Three strictly correlated electrons in a row of three model atoms

On a continuous line, the density ρ is a sum of normalized peaks, with weights 1.5 for exp(−2|x|), 1 for exp(−|x − 2|) and 0.5 for exp(−2|x − 7|). Pairs at distance d repel with w = 1/d. V is the least mean repulsion of any plan, a joint distribution of the three positions with density ρ.

Bounds on the repulsion are rounded outwards (lower ones down, upper ones up), but the terms of a sum to the nearest. Gaps come from the printed numbers.

Let N(x) be the mean number to the left of x. For falling, convex w, Seidl's plan is optimal (Colombo, De Pascale and Di Marino): draw t uniformly from (0, 1), and put the electrons where N(x) = t, t + 1 and t + 2. It keeps the count in every interval as steady as whole numbers allow. Here the electrons' territories meet at x = 0.13 and 2.03.

To bound its energy, cut t into K equal slices. Since w is convex, a pair's mean repulsion in a slice is at least w at its mean distance (Jensen), and at most the chord of w there, drawn across all distances that the positions' ranges allow (w at the least, if they are unbounded). For K = 5, with the chords from unrounded positions:
t | ranges of the positions | mean positions | repulsion ≥ | ≤
0 to 0.2 | −∞ to −0.75, 0.13 to 0.32, 2.03 to 2.53 | −1.328, 0.221, 2.255 | 0.6456 + 0.2791 + 0.4916 ≥ 1.416 | 2.005
0.2 to 0.4 | −0.75 to −0.38, 0.32 to 0.60, 2.53 to 3.61 | −0.540, 0.453, 2.972 | 1.0070 + 0.2847 + 0.3970 ≥ 1.688 | 1.842
0.4 to 0.6 | −0.38 to −0.16, 0.60 to 1.05, 3.61 to 6.57 | −0.262, 0.810, 5.301 | 0.9328 + 0.1798 + 0.2227 ≥ 1.335 | 1.486
0.6 to 0.8 | −0.16 to −0.01, 1.05 to 1.59, 6.57 to 7.12 | −0.083, 1.319, 6.879 | 0.7133 + 0.1436 + 0.1799 ≥ 1.036 | 1.086
0.8 to 1 | −0.01 to 0.13, 1.59 to 2.03, 7.12 to ∞ | 0.057, 1.819, 7.627 | 0.5675 + 0.1321 + 0.1722 ≥ 0.871 | 0.924

Averaging over the slices, with the last upper bound standing for V in gap/V:
K | V ≥ | V ≤ | gap/V | time
1 | 1.16 | no bound | – | 0.01 s
2 | 1.23 | 2.53 | 101% | 0.01 s
5 | 1.2692 | 1.4686 | 15% | 0.02 s
20 | 1.2867 | 1.3055 | 1.5% | 0.09 s
100 | 1.28884 | 1.29055 | 0.13% | 0.4 s
500 | 1.289052 | 1.289250 | 0.015% | 2 s

The dual certificate is the Kantorovich potential u, whose slope at x is the leftward force from the other electrons when one is at x. With u(−∞) = 0, uncertified and from unrounded positions:
x | ρ | N(x) | the others | u′ | u
−2 | 0.037 | 0.023 | 0.1, 2.1 | 0.28 | 0.72
−1 | 0.23 | 0.126 | 0.2, 2.3 | 0.74 | 1.17
0 | 1.6 | 0.818 | 1.6, 7.2 | 0.39 | 2.08
1 | 0.39 | 1.582 | −0.2, 6.5 | −0.69 | 1.49
2 | 0.53 | 1.986 | 0.1, 8.5 | −0.26 | 1.07
3 | 0.19 | 2.314 | −0.5, 0.5 | −0.24 | 0.78
4 | 0.069 | 2.433 | −0.3, 0.7 | −0.14 | 0.59
5 | 0.034 | 2.480 | −0.3, 0.8 | −0.09 | 0.48
6 | 0.077 | 2.525 | −0.2, 0.9 | −0.06 | 0.40
7 | 0.50 | 2.747 | 0.0, 1.4 | −0.05 | 0.34
8 | 0.069 | 2.965 | 0.1, 2.0 | −0.04 | 0.29

Moving the peaks, with their shapes fixed (K = 200):
centres | V ≥ | V ≤
0, 1, 3.5 | 1.82197 | 1.82281
0, 1.5, 5.25 | 1.50775 | 1.50849
0, 3, 10.5 | 1.00951 | 1.01008
0, 4, 14 | 0.84846 | 0.84898